The transverse-field Ising model on a polyhedron of 20 triangles and 4 quadrilaterals, at Γ = 1

With Pauli matrices on 16 sites, H = C − Γ Σ Xᵢ and C = Σ J ZᵢZⱼ over 38 bonds:
J = 2 on 1–2, 3–7, 9–15
J = 1 on 1–8, 2–3, 2–9, 3–4, 3–5, 4–5, 4–9, 4–10, 5–11, 6–12, 6–16, 9–10, 10–11, 11–12, 11–13, 13–14, 14–16
J = −1 on the path 5–6–…–9, 1–3, 1–9, 2–4, 3–8, 6–11, 7–16, 8–15, 10–14, 11–14, 12–13, 12–16, 13–16, 14–15, 15–16
Bound the lowest energy E₀.

Bounds are rounded outwards (lower ones down, upper ones up), and the values g(b) are rounded down before they are summed. Errors come from the printed bounds.

C is least, −25, in 16 configurations, such as {1,3,6,9,11,14} down, which frustrates 3–8, 4–5, 4–10, 5–6, 6–7, 8–9, 10–14, 14–15. So −25 − 16×1 = −41 ≤ E₀ ≤ −25. Give each site half of its bonds' energy, of size at most ½Σ|J|. Xᵢ anticommutes with that, so E₀ ≥ −4×√(1² + 2²) − 8×√(1² + 2.5²) − 2×√(1² + 3²) − 2×√(1² + 3.5²) ≥ −44.090. That ignores frustration. Sharing out only 0.3C, and bounding the rest by C's minimum, E₀ ≥ −0.7×25 − 4×√(1² + 0.6²) − 8×√(1² + 0.75²) − 2×√(1² + 0.9²) − 2×√(1² + 1.05²) ≥ −37.756.

No off-diagonal element is positive, so E₀ ≥ min Hψ/ψ over configurations, for any ψ > 0 (Barta). Take ψ = r^(C/2) with r = 0.738. If flipping site i raises C by 2bᵢ, then Hψ/ψ = Σ g(bᵢ) with g(b) = −b/2 − 0.738ᵇ, which is at least −3.62 at b = 7, −3.162 at 6, −2.719 at 5, −2.297 at 4, −1.902 at 3, −1.545 at 2, −1.238 at 1, −1 at 0, −0.856 at −1, −0.837 at −2, −0.988 at −3, −1.372 at −4, −2.068 at −5, −3.19 at −6, −4.887 at −7. The worst configuration at 9 of the 29 values of C:
C | configurations | down spins of the worst | Hψ/ψ
−25 | 16 | {1,3,6,9,11,14} | 2g(6) + 4g(5) + 2g(4) + 2g(3) + 4g(1) + 2g(0) ≥ −32.55
−23 | 28 | {1,3,6,8,9,11,14} | 2g(7) + 2g(6) + g(5) + 2g(4) + g(3) + 5g(1) + 2g(0) + g(−1) ≥ −31.825
−21 | 78 | {1,3,5,9,10,12,13} | g(6) + 5g(5) + 2g(3) + 2g(2) + 3g(1) + 2g(0) + g(−2) ≥ −30.202
−7 | 4666 | {1,6,8,9,11} | g(7) + 3g(4) + 2g(3) + 2g(2) + 2g(1) + 2g(−1) + g(−2) + 2g(−3) + g(−7) ≥ −29.293
3 | 7048 | {2,3,4,5,7,10,12,13,15} | g(7) + g(6) + g(3) + 2g(2) + g(1) + g(0) + 4g(−1) + g(−2) + g(−3) + g(−5) + g(−6) + g(−7) ≥ −29.406
5 | 5772 | {1,6,8,11,14} | 2g(6) + 2g(4) + 3g(1) + g(−1) + 2g(−2) + 3g(−3) + g(−5) + 2g(−7) ≥ −31.968
13 | 1232 | {2,3,4,5,7,9,12,13,15} | g(4) + 3g(2) + 2g(1) + 3g(−1) + g(−2) + 4g(−5) + g(−6) + g(−7) ≥ −29.162
29 | 6 | {2,3,4,5,7,9…13,15} | g(1) + 2g(0) + g(−1) + 3g(−3) + 2g(−4) + 3g(−5) + 2g(−6) + 2g(−7) ≥ −32.16
31 | 6 | {3,4,5,7,9…13,15} | 2g(0) + g(−1) + 2g(−3) + 2g(−4) + 7g(−5) + 2g(−6) ≥ −28.432
The other 20 values of C give at least −31.888, so Barta's bound is E₀ ≥ −32.55.

The eigenvector certifies −29.53750 ≤ E₀ ≤ −29.53749. It has mean X ≈ 0.43, and weight ≈ 0.53 on the 16 minima of C. Optimized Barta and Rayleigh bounds, with sizes counted after symmetry, and errors from that upper end relative to the 4.53749 that it gains below −25:
  log ψ ∝ C (1 parameter, 0.1 s): −32.532 (66%) and −28.711 (18%)
  a weight per bond (21 parameters, 0.4 s): −30.497 (21%) and −29.184 (7.8%)
  + ZᵢZⱼ at distance 2 (54 parameters, 3 s): −29.899 (8.0%) and −29.415 (2.7%)
  + all ZᵢZⱼ (70 parameters, 2 s): −29.884 (7.6%) and −29.470 (1.5%)
  + any function of each bᵢ (105 parameters, 41 s): −29.637 (2.2%) and −29.515 (0.50%)
Minimizing ⟨H⟩ subject only to ⟨O†O⟩ ≥ 0 needs no enumeration. It gives −30.783 (27%; 221 moments) with O spanned by 1 and single Paulis and −30.424 (20%; 767 moments, 0.2 s) with bond ZZ too.

The two simple lower bounds at other fields, each retuned, with wC shared out among the sites and the rest bounded by C's minimum:
Γ | w | anticommutation ≥ | r | Barta ≥ | E₀ ≤
0.25 | 0.1 | −28.26 | 0.585 | −26.34 | −25.66
3 | 0.9 | −63.27 | 0.8654 | −56.99 | −52.29
10 | 1 | −165.33 | 0.9525 | −163.23 | −161.18